Moment hierarchy for the spin-5/2 Heisenberg model on a four-coordinated trigonal net, J = (1, 0.5)

Spins 5/2 sit on an infinite four-coordinated trigonal net. Its 3D cell has three sites (A1 to A3), and A3(0,0,−1) is A3 shifted by (0,0,−1) cells. Each cell's six bonds form two symmetry classes:
class 1, J₁ = 1: A1–A2, A1–A3, A2–A3(0,0,−1) (making chains)
class 2, J₂ = 0.5: A1–A2(0,1,0), A1–A3(1,1,1), A2–A3(1,0,−1) (making chains)
H = Σ J Sᵢ·Sⱼ counts each bond once, with ħ = 1. Bound the ground-state energy per site, e.

Bounds and proved ranges are rounded outwards (lower ends down, upper ends up), and a tiny safety margin can shift even round values. Gaps and percentages come from the printed numbers.

Let c₁, c₂ be the means of ⟨S·S⟩ over each class. Then e = c₁ + 0.5 c₂. Squares give a first bound. Their four-spin terms cancel by S×S = iS, and an unbonded pair is given its extreme S·S.
Let S be A1's spin, and L₁ the sum over A2, A3 and L₂ the sum over A2(0,1,0), A3(1,1,1). For U = −8.3 S − 2.5 L₁ − 1.2 L₂ + iS×(L₁ + 0.5 L₂) and V = 20.6 + S·(L₁ + 0.5 L₂),
  0 ≤ U†·U + V² = 1027.1475 + 93.3 S·L₁ + 47.37 S·L₂ + 15L₁² + 14.75 L₁·L₂ + 3.6275 L₂².
On average S·L₁ = 2c₁, S·L₂ = 2c₂, L₁² ≤ 30, L₁·L₂ ≤ 25 and L₂² ≤ 30, so 186.6 c₁ + 94.74 c₂ ≥ −1954.7225.
Multiplying by 0.005278 gives e ≥ −10.31703 + R, with the remainder R = 0.01513 c₁ − 0.00004 c₂ (rounded away from zero). Since c₁ ≥ −35/4 and c₂ ≤ 25/4, R ≥ −0.13264. So e ≥ −10.4497.

Any state bounds e from above. These repeat a unit along the given cell vectors, perhaps with commuting or disjoint gates on top, so that interval arithmetic can evaluate them on the infinite lattice.
optimized unit | repeated by | e ≤
nine unentangled spins | (1,1,3) (1,0,0) (0,1,0) | −7.9398
nine spins with 18 commuting gates exp(−iθSᶻSᶻ), one a bond, in local axes | (1,1,3) (1,0,0) (0,1,0) | −8.4957
three 6-site clusters | (1,2,1) (1,0,1) (1,0,−2) | −8.3474
three 6-site clusters joined by five 2-site gates | (1,2,1) (1,0,1) (1,0,−2) | −8.4854

The matrix ⟨P†Q⟩ over any list of operators is positive semidefinite in every state. A ground state averaged over symmetries keeps its energy, so entries can be equated under translations and 6 point operations, and many vanish or coincide by spin symmetries and time reversal. Optimizing over the remaining entries, or moments, is a semidefinite program, whose dual certificate is verified in interval arithmetic. The list is centred on A1, with 1 included, and reach is the sum of an operator's sites' distances from the centre, in bonds. For example, with A1, A2, A2(0,1,0) as sites 0 to 2, the matrix's real part, summed over components, includes
P \ Q | S₀ | S₁ | S₂ | iS₀×S₁ | iS₀×S₂
S₀ | 35/4 | c₁ | c₂ | −c₁ | −c₂
S₁ | c₁ | 35/4 | ⟨S₁·S₂⟩ | c₁ | 0
S₂ | c₂ | ⟨S₁·S₂⟩ | 35/4 | 0 | c₂
iS₀×S₁ | −c₁ | c₁ | 0 | 1225/16 − c₁ − ⟨(S₀·S₁)²⟩ | (35/4)⟨S₁·S₂⟩ − Re⟨(S₀·S₁)(S₀·S₂)⟩
iS₀×S₂ | −c₂ | 0 | c₂ | (35/4)⟨S₁·S₂⟩ − Re⟨(S₀·S₁)(S₀·S₂)⟩ | 1225/16 − c₂ − ⟨(S₀·S₂)²⟩

rung | operators added (how many) | moments | e ≥ | relative gap to −8.4957 | uncertified c₁, c₂ | seconds
1 | Sᵢ to reach 1 (5) | 6 | −13.1251 | 54% | −8.75, −8.75 | <0.1
2 | Sᵢ to reach 3 (53) | 130 | −12.3335 | 45% | −8.22, −8.22 | <0.1
3 | Sᵢ·Sⱼ on bonds to reach 5 (52) | 384 | −12.3335 | 45% | −8.22, −8.22 | 0.1
4 | Sᵢ×Sⱼ on bonds to reach 3 (16) | 468 | −9.6500 | 14% | −6.66, −5.99 | 0.2
5 | rank-2 SᵢSⱼ on bonds to reach 3 (16) | 468 | −9.6500 | 14% | −6.66, −5.99 | 0.3
6 | products of spins two steps apart to reach 2 (54) | 1027 | −9.6039 | 13% | −6.63, −5.95 | 0.7
7 | three-spin products to reach 2 (24) | 1215 | −9.5956 | 13% | −6.62, −5.95 | 0.8
8 | Sᵢ to reach 5 (247); Sᵢ×Sⱼ on bonds to reach 5 (52); rank-2 SᵢSⱼ on bonds to reach 5 (52) | 4223 | −9.5314 | 12% | −6.58, −5.90 | 21
Rank 2 is the symmetric traceless part of the tensor product, and pairs two steps apart get all three products. Three-spin products live on connected triples, as Sᵢ(Sⱼ·Sₖ) and Sᵢ·(Sⱼ×Sₖ). The levels of a two-arm star require 2c₁ ≥ −15, but rungs 1, 2 and 3 have −17.50, −16.44 and −16.44. Rung 4 has −13.32. Here and below, a list inherits the bound of any list that it contains, where that is higher than its own solve gave.

Starting from rung 7's −9.5956, each group of operators is either dropped or extended by one shell, and the extensions' gains were used to choose rung 8:
operators | e ≥ if dropped | next reach (how many) | moments | e ≥ if extended
Sᵢ | −10.3395 | 4 (127) | 2044 | −9.5550
Sᵢ·Sⱼ on bonds | −9.6210 | 7 (160) | 2139 | −9.5947
Sᵢ×Sⱼ on bonds | −9.7208 | 5 (52) | 2059 | −9.5599
rank-2 SᵢSⱼ on bonds | −9.5956 | 5 (52) | 2059 | −9.5956
products of spins two steps apart | −9.6356 | not run | – | –
three-spin products | −9.6039 | 3 (72) | 1954 | −9.5885
Dropping Sᵢ costs most, 0.7439 or 68% of that rung's gap. Of the extensions that were run, that of Sᵢ gains most, 0.0406 or 3.7% of that rung's gap. Adding Sᵢ×Sⱼ on bonds gained 2.6835 at first, but only 0.1252 of that is lost by dropping them now.

Rung 8 raises the −10.4497 worked out above to −9.5314, with a separate certificate that isn't printed. So −9.5314 ≤ e ≤ −8.4957, which is 0.5559 to 1.5916 below the unentangled state's −7.9398. Minimizing and maximizing a mean under rung 7 and e ≤ −8.4957 bounds it too.
symmetry-averaged mean | rung 8, uncertified | best trial state | proved range
c₁ | −6.582 | −6.178 | −7.258 to −4.915
c₂ | −5.897 | −4.635 | −7.160 to −2.477
S·S on A1–A2(0,0,1) (2 steps) | 4.675 | not run | 0.838 to 6.245
S·S on A1–A1(0,1,0) (2 steps) | 4.450 | not run | 1.145 to 5.832 (valid, but the solve stopped short)
S·S on A1–A1(0,0,1) (3 steps) | −3.064 | not run | −7.091 to 3.461
S·S on A1–A2(−1,0,0) (3 steps) | −2.904 | not run | −3.914 to 0.263 (valid, but the solve stopped short)
S·S on A1–A2(0,1,1) (4 steps) | 1.060 | not run | not run

At other values of the spin S, rung 7 and a state with commuting gates, its repeating unit and angles chosen afresh for each row, give these bounds, beside the rung's uncertified means, all divided by S²:
S | e/S² ≥ | e/S² ≤ | relative gap | c₁ | c₂ | S·S on A1–A2(0,0,1)
1/2 | −2.1325 | −1.7758 | 20% | −1.68 | −0.90 | 0.72
1 | −1.7443 | −1.5030 | 16% | −1.27 | −0.95 | 0.74
3/2 | −1.6255 | −1.4216 | 14% | −1.15 | −0.95 | 0.75
2 | −1.5686 | −1.3824 | 13% | −1.09 | −0.95 | 0.75
3 | −1.5135 | −1.3441 | 13% | −1.04 | −0.95 | 0.76